Magnetization steps of spins 1/2 and 1 on a 3×4 grid

Sites 1, 2, 3, 4, 9, 10, 11, 12 have spin s = 1; sites 5, 6, 7, 8 have spin s = 1/2. H = Σ J Sᵢ·Sⱼ over 17 bonds:
J = 2 on 1–5, 2–6, 3–7, 4–8, 5–9, 6–7, 6–10, 7–11, 8–12
J = 1 on 1–2, 2–3, 3–4, 5–6, 7–8, 9–10, 10–11, 11–12
Bound the lowest energy E(S) of each total spin. With M the total Sᶻ, which M are provably the ground state's in H − hM?

Bounds on E(S) are rounded outwards (lower ones down, upper ones up), and the largest ε is rounded up. Gaps, steps and percentages come from the printed numbers.

The polarized state has E(10) = 14×1 + 2×0.25 + 0.5 = 15. A magnon Σ uᵢS⁻ᵢ lowers this by ε if εuᵢ = Σⱼ J sⱼ(uᵢ − uⱼ). Here Σⱼ J sⱼ is 2 on {1,4,9,12}, 3 on {2,3,10,11}, 4.5 on {5,8} and 5.5 on {6,7}, which leads to ε(ε − 1)(ε − 3)(ε − 5)(ε² − 6ε + 3)(ε² − 6ε + 7)(ε² − 8ε + 11)(ε² − 11ε + 25) = 0. The largest ε is the top root of ε² − 11ε + 25, just under 7.7913. With each spin split into 2s spins 1/2, magnons are bosons whose hard cores and SᶻSᶻ repulsion (J > 0) only raise the energy, so E(10 − k) ≥ 15 − 7.7913k, and ε is the saturation field.

For S = 6, split H − (236/49)M into solvable pieces, whose minima add up to a lower bound. S(A) sums the spins on the sites A, and a ⊗ b → c gives the sizes of two spins and of their sum. M′ is a piece's own M:
  S₁·S₂ − 2M′ is least at 1 ⊗ 1 → 1: −1 − 2×1 = −3; likewise S₃·S₄, S₉·S₁₀ and S₁₁·S₁₂
  (4/3) S₁·S₅ − 2M′ is least at 1 ⊗ 1/2 → 1/2: (4/3)×(−1) − 2×(1/2) = −7/3; likewise S₄·S₈, S₅·S₉ and S₈·S₁₂
  (10/49) S₂·S₃ − (20/49)M′ is least at 1 ⊗ 1 → 1: (10/49)×(−1) − (20/49)×1 = −30/49; likewise S₁₀·S₁₁
  (80/147) S₂·S₆ − (40/49)M′ is least at 1 ⊗ 1/2 → 1/2: (80/147)×(−1) − (40/49)×(1/2) = −20/21; likewise S₃·S₇, S₆·S₁₀ and S₇·S₁₁
  (16/49) S₅·S(1,9) − (40/49)M′ is least at 1/2 ⊗ 2 → 3/2: (16/49)×(−3/2) − (40/49)×(3/2) = −12/7; likewise S₈·S(4,12)
  (50/147) S₅·S(1,6,9) is least at 1/2 ⊗ 5/2 → 2: (50/147)×(−7/4) = −25/42; likewise S₈·S(4,7,12)
  (67/147) S₆·S(2,5,10) is least at 1/2 ⊗ 5/2 → 2: (67/147)×(−7/4) = −67/84; likewise S₇·S(3,8,11)
  (10/49) S₆·S(2,5,7,10) is least at 1/2 ⊗ 3 → 5/2: (10/49)×(−2) = −20/49; likewise S₇·S(3,6,8,11)
  (39/49) S(2,7)·S(3,6) − (78/49)M′ is least at 3/2 ⊗ 3/2 → 1: (39/49)×(−11/4) − (78/49)×1 = −741/196; likewise S(6,11)·S(7,10)
Bonds in several pieces get their full J: 4/3 + 50/147 + 16/49 = 2 on 1–5; 39/49 + 10/49 = 1 on 2–3; 39/49 + 80/147 + 67/147 + 10/49 = 2 on 2–6; 67/147 + 50/147 + 10/49 = 1 on 5–6; 2×39/49 + 2×10/49 = 2 on 6–7 (and bonds equivalent by symmetry). The pieces' fields total 2×2 + 40/49 = 236/49 on 1, 4, 5, 8, 9, 12; 2 + 78/49 + 40/49 + 20/49 = 236/49 on 2, 3, 10, 11; 2×78/49 + 2×40/49 = 236/49 on 6, 7. The sum is −4×3 − 4×7/3 − 2×30/49 − 4×20/21 − 2×12/7 − 2×25/42 − 2×67/84 − 2×20/49 − 2×741/196 = −2007/49, so at M = S, E(S) ≥ −2007/49 + (236/49)S.

A moment bound minimizes ⟨H⟩ requiring only ⟨O†O⟩ ≥ 0 for spin polynomials O of a given degree (at degree 3, scalars and vectors on connected sites), and that S² acts as S(S+1) in the moments used. From degree 2 it also uses two facts about a sector's lowest state: ⟨[H, Sᵢ·Sⱼ×Sₖ]⟩ = 0, and ⟨[O, [H, O]]⟩ ≥ 0 for O = Σ c Sᵢ·Sⱼ. At S = 6 the sizes are 22 (<0.1 s), 547 (0.8 s) and 1833 (4 s) moments. Certified bounds on E(S), with the pieces retuned for each S:
S | multiplets | magnons ≥ | pieces ≥ | degree 1 ≥ | degree 2 ≥ | degree 3 ≥ | trial ≤
9 | 11 | 7.208 | 6.916 | −9.820 | 7.109 | 7.208 | 7.209
8 | 62 | −0.583 | −0.605 | −15.288 | 0.756 | 1.077 | 1.107
7 | 234 | −8.374 | −6.589 | −20.004 | −4.741 | −4.332 | −4.252
6 | 655 | −16.166 | −12.062 | −23.995 | −9.333 | −9.030 | −8.953
5 | 1429 | −23.957 | −16.334 | −27.288 | −12.955 | −12.702 | −12.584
4 | 2488 | −31.748 | −19.667 | −29.909 | −15.792 | −15.576 | −15.439
3 | 3472 | −39.540 | −21.000 | −31.894 | −17.901 | −17.714 | −17.576
2 | 3805 | −47.331 | −21.500 | −33.294 | −19.304 | −19.142 | −19.027
1 | 3023 | −55.122 | −22.000 | −34.174 | −20.092 | −19.969 | −19.898
0 | 1158 | −62.913 | −22.000 | −34.596 | −20.405 | −20.314 | −20.290

Relative to the spectrum's width, about 15 + 20.29 = 35.29, the worst gaps to the trial energies are 121% for magnons (at S = 0), 12% for pieces (at S = 4), 48% for degree 1 (at S = 9), 1.4% for degree 2 (at S = 7) and 0.39% for degree 3 (at S = 3).

M = S is lowest wherever its trial energy − hS is below the lower bound − hS′ of every other spin S′. That proves these steps below saturation:
  M = 0 between h = 0 and −19.969 + 20.29 = 0.321
  M = 1 between h = −19.898 + 20.314 = 0.416 and −19.142 + 19.898 = 0.756
  M = 2 between h = −19.027 + 19.969 = 0.942 and −17.714 + 19.027 = 1.313
  M = 3 between h = −17.576 + 19.142 = 1.566 and −15.576 + 17.576 = 2
  M = 4 between h = −15.439 + 17.714 = 2.275 and −12.702 + 15.439 = 2.737
  M = 5 between h = −12.584 + 15.576 = 2.992 and −9.03 + 12.584 = 3.554
  M = 6 between h = −8.953 + 12.702 = 3.749 and −4.332 + 8.953 = 4.621
  M = 7 between h = −4.252 + 9.03 = 4.778 and 1.077 + 4.252 = 5.329
  M = 8 between h = 1.107 + 4.332 = 5.439 and 7.208 − 1.107 = 6.101
  M = 9 between h = 7.209 − 1.077 = 6.132 and 15 − 7.209 = 7.791
The widest of these, at 9/10 of the full M, spans 21% of the saturation field. The graph is bipartite, so Lieb–Mattis gives S = 0 at h = 0 without any numerics.